A gap by homotopy, when a simple bound is too crude: 3 electrons in 6 orbitals of MgSe⁺ at 2.02 Å

MgSe⁺, with its nuclei 2.02 Å apart along z. We keep 3 electrons in 6 delocalized ROHF/def2-SVP orbitals of the doublet, named by their main parts, and freeze the other 42. Filled in the mean field: 1 = σ(Mg–Se). Half filled: 2 = py(Se). Empty: 3 = sp(Mg) + σ*(Mg–Se), 4 = py(Mg), 5 = px(Mg), 6 = sp(Mg) − σ*(Mg–Se).
H = Σ h_pq E_pq + ½ Σ (pq|rs) (E_pq E_rs − δ_qr E_ps), where E_pq = a†_p↑ a_q↑ + a†_p↓ a_q↓. It is defined by these rounded integrals, in millihartree, with h_pq = h_qp and (pq|rs) = (qp|rs) = (rs|pq). Any others are small, and are set to zero.
h11 = −1796, h22 = −1342, h33 = −874, h44 = −805, h55 = −812, h66 = −802, h13 = 108, h16 = −100, h24 = 51, h36 = 125
(11|11) = 518, (11|22) = 395, (11|33) = 235, (11|44) = 249, (11|55) = 252, (11|66) = 310, (22|22) = 414, (22|33) = 193, (22|44) = 221, (22|55) = 214, (22|66) = 269, (33|33) = 298, (33|44) = 244, (33|55) = 243, (33|66) = 218, (44|44) = 252, (44|55) = 224, (44|66) = 218, (55|55) = 250, (55|66) = 219, (66|66) = 240
(12|12) = 60, (13|13) = 22, (14|14) = 10, (15|15) = 10, (16|16) = 38, (23|23) = 3, (24|24) = 23, (25|25) = 3, (26|26) = 13, (34|34) = 39, (35|35) = 38, (36|36) = 26, (45|45) = 13, (46|46) = 19, (56|56) = 18
(11|13) = −64, (11|16) = 54, (11|24) = −25, (11|36) = −52, (22|13) = −47, (22|16) = 47, (22|24) = −49, (22|36) = −44, (33|13) = 16, (33|16) = −4, (33|24) = 13, (33|36) = 22, (44|13) = 6, (44|16) = −9, (44|24) = 13, (44|36) = −6, (55|13) = 5, (55|16) = −7, (55|24) = 6, (55|36) = −7, (66|13) = −18, (66|16) = 14, (66|24) = −7, (66|36) = −20
(12|14) = 2, (12|23) = −7, (12|26) = 4, (12|34) = 14, (12|46) = −21, (13|16) = −22, (13|24) = 13, (13|36) = 15, (14|23) = 3, (14|26) = −9, (14|34) = 14, (14|46) = −9, (15|35) = 13, (15|56) = −7, (16|24) = −21, (16|36) = −8, (23|26) = −4, (23|34) = 4, (24|36) = 7, (25|45) = 2, (26|34) = −7, (26|46) = 6, (34|46) = −13, (35|56) = −13

The aim is a proved window on the lowest doublet level of one symmetry, starting from an operator below H whose levels can be written down. The exact low levels and their states were computed first, by diagonalization. No proof relies on them, but they were used to pose the problem, and help to choose the symmetry, where to start, which bounds to try or keep and when to stop. A ket such as |uud000⟩ is the normalized, spin-adapted configuration with those occupations n1, n2, …, where u and d are single electrons that raise and lower the running spin by ½ (Condon–Shortley phases, creators in orbital order). Numbers are shown rounded, so 0.00 need not be exactly zero, and bounds are rounded outwards. Any number whose inputs aren't all shown comes from unrounded values, and a list of the lowest or largest may stop within a tie.

Setting up
Every term of H conserves the parity of n5 and of n2 + n4. E₁ ≤ E₂ ≤ … are the levels of H on the 22 doublet configurations of 3 electrons with n5 even and n2 + n4 odd.
Measure energies from ⟨2u0000|H|2u0000⟩ = 2h11 + h22 + (11|11) + 2(11|22) − (12|12) = −2·1796 − 1342 + 518 + 2·395 − 60 = −3686. The mean field of |2u0000⟩, F_pq = h_pq + Σ_r n_r [(pq|rr) − ½(pr|rq)], has F11 = −913, F22 = −405, F33 = −234.5, F44 = −107.5, F55 = −105.5, F66 = 42.5 and F24 = −25.5, with the rest at most 1 in size.
The lowest diagonal energies:
  |2u0000⟩ at 0
  ⟨200u00|H|200u00⟩ = F44 − F22 + ½(22|22) − (22|44) + ½(24|24) = −107.5 + 405 + ½·414 − 221 + ½·23 = 295 (py(Se) → py(Mg))
  ⟨uud000|H|uud000⟩ = F33 − F11 − (11|33) − ½(12|12) + 1.5(13|13) + (23|23) = −234.5 + 913 − 235 − ½·60 + 1.5·22 + 3 = 449.5
  |udu000⟩ at 544.5, |uu000d⟩ at 685.5

A trial state for E₁
Let ψ be the normalized lowest state in a trial space of selected configurations, with the mean μ (an upper bound), the residual r = (H − μ)ψ and the variance σ² = |r|². Select |2u0000⟩. Then μ = 0.0 and σ² = 4145. Adding a configuration f, with residual r and Δ = H_ff − μ, should lower μ by the second-order gain √(Δ²/4 + r²) − Δ/2 ≈ r²/Δ. Each addition cancels its share of σ², but brings new residuals.
Candidates to add:
  |udu000⟩: r = −7.8, Δ = 544.5, gain 0.11, share 1%
  |u0du00⟩: r = 16.3, Δ = 936.5, gain 0.28, share 6%
  |u00u0d⟩: r = 25.7, Δ = 1078.5, gain 0.61, share 16%
  |0u2000⟩: r = 22, Δ = 1277, gain 0.38, share 12%
  |0uu00d⟩: r = −27, Δ = 1364.5, gain 0.53, share 18%
  |0ud00u⟩: r = 15.6, Δ = 1331.5, gain 0.18, share 6%
  |0u0002⟩: r = 38, Δ = 1505, gain 0.96, share 35%
Add all but |udu000⟩ and |0ud00u⟩, the best five of these for μ. Then μ = −2.9 and σ² = 673. If the first level is E and the second is at least β > μ, then ⟨(H − E)(H − β)⟩ ≥ 0 gives Temple's bound E ≥ μ − σ²/(β − μ), whose last term is the loss.

Dropping every square
For any occupations ν, put ρ_pp = n_p − ν_p and, for p < q, ρ_pq = E_pq + E_qp. With a and b running over these pairs, H = c + Σ u_a ρ_a + W, where W = ½ Σ (a|b) ρ_a ρ_b and u_pq = h_pq + Σ_r [ν_r (pq|rr) − ½(pr|rq)]. Any part of W with a positive definite matrix is a sum of squares and can be dropped, as in Onsager's argument.
Take ν from |2u0000⟩, so that u_pq = F_pq + ½ Σ_r (ν_r − 1)(pr|rq):
  u11 = −913 + ½(518 − 22 − 10 − 10 − 38) = −694
  u22 = −405 + ½(60 − 3 − 23 − 3 − 13) = −396
  u33 = −234.5 + ½(22 − 298 − 39 − 38 − 26) = −424
  u44 = −107.5 + ½(10 − 39 − 252 − 13 − 19) = −264
  u55 = −105.5 + ½(10 − 38 − 13 − 250 − 18) = −260
  u66 = 42.5 + ½(38 − 26 − 19 − 18 − 240) = −90
  u13 = 0.5 + ½(−64 − 16 − 14 − 13 + 8) = −49
  u16 = −1 + ½(54 − 15 + 9 + 7 − 14) = 19.5
  u24 = −37, u36 = 2
There W has the mean ½ Σ (pq|pq)⟨ρ_pq²⟩ = ½·60 + 22 + 10 + 10 + 38 + ½·3 + ½·23 + ½·3 + ½·13 = 131, so c = −131. The matrix (a|b) is positive definite, by an exact check, so W ≥ 0. That leaves the one-electron operator 1653 + Σ u_pq E_pq. Rotating the orbitals within each symmetry to diagonalize u turns its diagonal into −703.2, −405.7, −415.4, −254.3, −260.0 and −89.4. The lowest fillings in this sector:
  210000, one doublet: 1653 − 2·703.2 − 405.7 = −159.1
  200100, one doublet: −159.15 + 405.66 − 254.3 = −7.8
  111000, two doublets: −159.1 + 703.2 − 415.4 = 128.7
  101100, two doublets: −159.15 + 703.24 + 405.66 − 415.4 − 254.34 = 280.0
  012000, one doublet: −159.1 + 2·703.24 − 2·415.4 = 416.6
So E₁ ≥ −160, E₂ ≥ −8, E₄ ≥ 128 and E₅ ≥ 280. With β = −8, which isn't above μ, there's no bound yet.

Putting the squares back gradually
Call that one-electron operator B. As V = H − B ≥ 0, every level of H(s) = B + sV rises with s. So start from a level of B that is high enough, and raise s, so that the level below rises towards it. A lower bound on that level there holds for all larger s, which leaves one level fewer to follow (Goerisch's and Plum's homotopy).
The eigenvalues θ₁ ≤ θ₂ ≤ … of H in a trial space of selected configurations (Ritz values) bound the levels from above. Their unit vectors φ_k, with the largest coefficient positive, have residuals r_k = (H − θ_k)φ_k outside that space. Lehmann's bound is Temple's for m states at once. If level m + 1 is at least β > θ_m, then levels 1 to m are at least the eigenvalues, in order, of the matrix L_kl = θ_k δ_kl − r_k·r_l/√((β − θ_k)(β − θ_l)). For every s, select the 17 configurations with at most two electrons moved from |2u0000⟩. Each bound is L's top eigenvalue. At each stage, scan all the remaining s up to 1, in steps of 0.02, and take the one with the highest bound plus 15s, which favours long steps. The rows show that s, up to two others near it and the one nearest the estimate. The homotopy was run from each of B's levels 3 to 8. The run below was picked, among those of at most four stages that raise s at least twice, for a wide gap at a low cost.
At s = 0, θ₄ = 130 belongs to 0.79|uud000⟩ + 0.46|udu000⟩ + …, in which ⟨V⟩ = 450. So it should reach β = 280 near s = 150/450 = 0.33. From the scan:
  s = 0.2: θ₄ = 220.1, L44 = 220.1 − 41.6/59.9 = 219.4, level 4 ≥ 219
  s = 0.24: θ₄ = 237.0, L44 = 237.0 − 69.7/43.0 = 235.4, level 4 ≥ 235
  s = 0.32: θ₄ = 270.0, L44 = 270.01 − 139/9.99 = 256.1, level 4 ≥ 256
  s = 0.34: θ₄ = 278.1, L44 = 278.11 − 155/1.89 = 196.1, the other entries lift the top eigenvalue to 245.3, level 4 ≥ 245
Take s = 0.32, so E₄ ≥ 256.
At s = 0.32, θ₃ = 241 belongs to 0.95|uud000⟩ − 0.27|udu000⟩ + …, in which ⟨V⟩ = 309. So it should reach β = 256 near s = 0.32 + 15/309 = 0.37. From the scan:
  s = 0.32: θ₃ = 240.6, L33 = 240.62 − 42.4/15.4 = 237.9, level 3 ≥ 237
  s = 0.34: θ₃ = 246.8, L33 = 246.76 − 48.4/9.24 = 241.5, level 3 ≥ 241
  s = 0.36: θ₃ = 252.8, L33 = 252.84 − 54.1/3.16 = 235.7, level 3 ≥ 235
Take s = 0.34, so E₃ ≥ 241.
At s = 0.34, θ₂ = 101 belongs to 0.99|200u00⟩ − 0.11|2u0000⟩ + …, in which ⟨V⟩ = 292. So it should reach β = 241 near s = 0.34 + 140/292 = 0.82. From the scan:
  s = 0.62: θ₂ = 178.1, L22 = 178.1 − 829/62.9 = 164.9, level 2 ≥ 164
  s = 0.72: θ₂ = 203.9, L22 = 203.9 − 910/37.1 = 179.4, level 2 ≥ 179
  s = 0.74: θ₂ = 209.0, L22 = 209.02 − 920.3/31.98 = 180.2, level 2 ≥ 180
  s = 0.82: θ₂ = 229.1, L22 = 229.09 − 947/11.91 = 149.6, level 2 ≥ 149
Take s = 0.74, so E₂ ≥ 180.

Closing the window on E₁
With β = 180, E₁ ≥ −2.934 − 673/183 = −6.62. From here, aim for a window of at most 0.2 on E₁.

Improving the trial state for E₁
The largest |r| are 18 on |0ud00u⟩, 9.2 on |0u0200⟩ and 8.4 on |0u0020⟩. Totals above each cut:
  above 10: one configuration, gain 0.24, share 48%
  above 5: six configurations, gain 0.53, share 86%
  above 3: 11 configurations, gain 0.64, share 98%
  above 1: 14 configurations, gain 0.65, share 99.96%
This step's goal is to bring the window on E₁ below 0.18. Of the cuts on |r| that were tried (10, 5 and 3), take the highest that meets the goal. Add all above 3, which takes the trial space from six to 17 configurations. Then μ = −3.621 and σ² = 10.7. So E₁ ≥ −3.6208 − 10.7/184 = −3.679.

Result
So E₁ lies in [−3.679, −3.62], a window of 0.059. Diagonalization gives E₁ = −3.6272 and E₂ = 272 (computed).

A second case: 3 electrons in 6 orbitals of MgSe⁺ at 2.29 Å

MgSe⁺, with its nuclei 2.29 Å apart along z. We keep 3 electrons in 6 localized ROHF/def2-SVP orbitals of the doublet, and freeze the other 42. Filled in the mean field: 1 = σ(Mg–Se). Half filled: 2 = py(Se). Empty: 3 = sp(Mg), 4 = py(Mg), 5 = px(Mg), 6 = σ*(Mg–Se).
Now H has these integrals:
h11 = −1602, h22 = −1278, h33 = −746, h44 = −780, h55 = −787, h66 = −926, h13 = 62, h16 = 127, h24 = 40, h36 = −96
(11|11) = 474, (11|22) = 367, (11|33) = 203, (11|44) = 239, (11|55) = 241, (11|66) = 337, (22|22) = 414, (22|33) = 161, (22|44) = 202, (22|55) = 198, (22|66) = 290, (33|33) = 309, (33|44) = 235, (33|55) = 234, (33|66) = 196, (44|44) = 253, (44|55) = 224, (44|66) = 226, (55|55) = 250, (55|66) = 228, (66|66) = 281
(12|12) = 44, (13|13) = 11, (14|14) = 13, (15|15) = 12, (16|16) = 60, (23|23) = 2, (24|24) = 18, (25|25) = 3, (26|26) = 13, (34|34) = 25, (35|35) = 24, (36|36) = 4, (45|45) = 14, (46|46) = 32, (56|56) = 31
(11|13) = −37, (11|16) = −63, (11|24) = −17, (11|36) = −1, (22|13) = −26, (22|16) = −69, (22|24) = −46, (22|36) = −3, (33|13) = 20, (33|16) = 23, (33|24) = 14, (33|36) = 12, (44|13) = 3, (44|16) = 21, (44|24) = 14, (44|36) = 11, (55|13) = 3, (55|16) = 18, (55|24) = 8, (55|36) = 11, (66|13) = −17, (66|16) = −26, (66|24) = −9, (66|36) = 4
(12|14) = 6, (12|23) = −4, (12|26) = −9, (12|34) = 2, (12|46) = 20, (13|16) = 8, (13|24) = 3, (13|36) = 3, (14|23) = −1, (14|26) = 8, (14|34) = 10, (14|46) = 18, (15|35) = 10, (15|56) = 16, (16|24) = 24, (16|36) = 3, (23|26) = −1, (23|34) = 1, (23|46) = −2, (24|36) = 2, (25|45) = 2, (26|34) = 3, (26|46) = 6, (34|46) = 15, (35|56) = 15

The aim is a proved window on the lowest doublet level of one symmetry, starting from an operator below H whose levels can be written down. Again the exact levels and states were used to pose the problem, and help to choose the symmetry, where to start, which bounds to try or keep and when to stop.

Setting up
Every term of H conserves the parity of n5 and of n2 + n4. E₁ ≤ E₂ ≤ … are the levels of H on the 22 doublet configurations of 3 electrons with n5 even and n2 + n4 odd.
Measure energies from ⟨2u0000|H|2u0000⟩ = 2h11 + h22 + (11|11) + 2(11|22) − (12|12) = −2·1602 − 1278 + 474 + 2·367 − 44 = −3318. The mean field of |2u0000⟩ has F11 = −783, F22 = −381, F33 = −191, F44 = −122, F55 = −120.5, F66 = −28.5, F24 = −23 and F36 = −108.5, with the rest at most 1 in size.
The lowest diagonal energies:
  |2u0000⟩ at 0
  ⟨200u00|H|200u00⟩ = F44 − F22 + ½(22|22) − (22|44) + ½(24|24) = −122 + 381 + ½·414 − 202 + ½·18 = 273 (py(Se) → py(Mg))
  ⟨uud000|H|uud000⟩ = F33 − F11 − (11|33) − ½(12|12) + 1.5(13|13) + (23|23) = −191 + 783 − 203 − ½·44 + 1.5·11 + 2 = 385.5 (σ → sp(Mg))
  |udu000⟩ at 460.5, |uu000d⟩ at 498.5, |ud000u⟩ at 513.5

A trial state for E₁
Select |2u0000⟩. Then μ = 0.0 and σ² = 5270.
Candidates to add:
  |u00u0d⟩ (σ py(Se) → py(Mg) σ*): r = −29, Δ = 845, gain 1.0, share 16%
  |0u0200⟩: r = 13, Δ = 1119, gain 0.15, share 3%
  |0u0002⟩ (σ² → σ*²): r = 60, Δ = 1036, gain 3.5, share 68%
Add |u00u0d⟩ and |0u0002⟩, the best two of these for μ. Then μ = −4.46 and σ² = 1040.

Dropping every square
Take ν from |2u0000⟩, so that u_pq = F_pq + ½ Σ_r (ν_r − 1)(pr|rq):
  u11 = −783 + ½(474 − 11 − 13 − 12 − 60) = −594
  u22 = −381 + ½(44 − 2 − 18 − 3 − 13) = −377
  u33 = −191 + ½(11 − 309 − 25 − 24 − 4) = −366.5
  u44 = −122 + ½(13 − 25 − 253 − 14 − 32) = −277.5
  u55 = −120.5 + ½(12 − 24 − 14 − 250 − 31) = −274
  u66 = −28.5 + ½(60 − 4 − 32 − 31 − 281) = −172.5
  u13 = 1 + ½(−37 − 20 − 10 − 10 − 3) = −39
  u16 = −0.5 + ½(−63 − 3 − 18 − 16 + 26) = −37.5
  u24 = −31.5, u36 = −127.5
There W has the mean ½ Σ (pq|pq)⟨ρ_pq²⟩ = ½·44 + 11 + 13 + 12 + 60 + ½·2 + ½·18 + ½·3 + ½·13 = 136, so c = −136. The matrix (a|b) is positive definite, by an exact check, so W ≥ 0. That leaves the one-electron operator 1429 + Σ u_pq E_pq. Rotating the orbitals within each symmetry to diagonalize u turns its diagonal into −609.3, −386.1, −414.9, −268.4, −274.0 and −108.7. The lowest fillings in this sector:
  210000, one doublet: 1429 − 2·609.35 − 386.1 = −175.8
  200100, one doublet: −175.8 + 386.1 − 268.4 = −58.1
  111000, two doublets: −175.8 + 609.3 − 414.9 = 18.6
  101100, two doublets: −175.8 + 609.35 + 386.1 − 414.9 − 268.37 = 136.4
  012000, one doublet: −175.8 + 2·609.3 − 2·414.9 = 213.0
So E₁ ≥ −176, E₂ ≥ −59, E₄ ≥ 18 and E₅ ≥ 136. With β = −59, which isn't above μ, there's no bound yet.

Putting the squares back gradually
For every s, select the 17 configurations with at most two electrons moved from |2u0000⟩. The homotopy was run from each of B's levels 3 to 8. The run below was picked, among those of at most four stages that raise s at least twice, for a wide gap at a low cost. A run with more stages reached β = 115 (computed).
At s = 0, θ₄ = 21 belongs to 0.65|uud000⟩ + 0.38|udu000⟩ + …, in which ⟨V⟩ = 454. So it should reach β = 136 near s = 115/454 = 0.25. From the scan:
  s = 0.2: θ₄ = 105.4, L44 = 105.42 − 26.5/30.6 = 104.6, level 4 ≥ 104
  s = 0.26: θ₄ = 128.0, L44 = 128.0 − 64.9/8.00 = 119.9, the other entries lift the top eigenvalue to 120.2, level 4 ≥ 120
  s = 0.3: θ₄ = 142.5, too far
Take s = 0.26, so E₄ ≥ 120.
At s = 0.26, θ₃ = 109 belongs to 0.72|uud000⟩ − 0.49|udu000⟩ + …, in which ⟨V⟩ = 312. So it should reach β = 120 near s = 0.26 + 11/312 = 0.30. From the scan:
  s = 0.26: θ₃ = 108.5, L33 = 108.5 − 40.3/11.5 = 105.0, the other entries lift the top eigenvalue to 105.0, level 3 ≥ 105
  s = 0.28: θ₃ = 114.7, L33 = 114.695 − 45.8/5.305 = 106.1, level 3 ≥ 106
  s = 0.3: θ₃ = 120.8, too far
Take s = 0.28, so E₃ ≥ 106.
At s = 0.28, θ₂ = 48 belongs to 0.98|200u00⟩ − 0.11|2u0000⟩ + …, in which ⟨V⟩ = 327. So it should reach β = 106 near s = 0.28 + 58/327 = 0.46. From the scan:
  s = 0.28: θ₂ = 47.7, L22 = 47.7 − 311/58.3 = 42.4, level 2 ≥ 42
  s = 0.36: θ₂ = 73.0, L22 = 72.98 − 513/33.0 = 57.4, level 2 ≥ 57
  s = 0.38: θ₂ = 79.1, L22 = 79.1 − 559/26.9 = 58.3, level 2 ≥ 58
  s = 0.46: θ₂ = 102.6, L22 = 102.5565 − 713.6/3.4435 = −104.7, the other entries lift the top eigenvalue to −82.1, level 2 ≥ −83
Take s = 0.38, so E₂ ≥ 58.

Closing the window on E₁
With β = 58, E₁ ≥ −4.46 − 1040/62.5 = −21.1. From here, aim for a window of at most 1 on E₁.

Improving the trial state for E₁
The largest |r| are 16 on |0uu00d⟩, 12 on |0u0200⟩ and 11 on |0u2000⟩. Totals above each cut:
  above 10: four configurations, gain 0.58, share 61%
  above 5: 10 configurations, gain 1.1, share 95%
  above 3: 13 configurations, gain 1.2, share 99.5%
  above 0.1: 18 configurations, gain 1.2, share 99.9992%
This step's goal is to bring the window on E₁ below 0.92. Of the cuts on |r| that were tried (10, 5 and 3), take the highest that meets the goal. Add all above 5, and then any whose new residuals are above it, which takes the trial space from three to 15 configurations. Then μ = −5.82 and σ² = 40.6. So E₁ ≥ −5.815 − 40.6/63.8 = −6.46.

Result
So E₁ lies in [−6.46, −5.81], a window of 0.65. Diagonalization gives E₁ = −5.870 and E₂ = 238 (computed).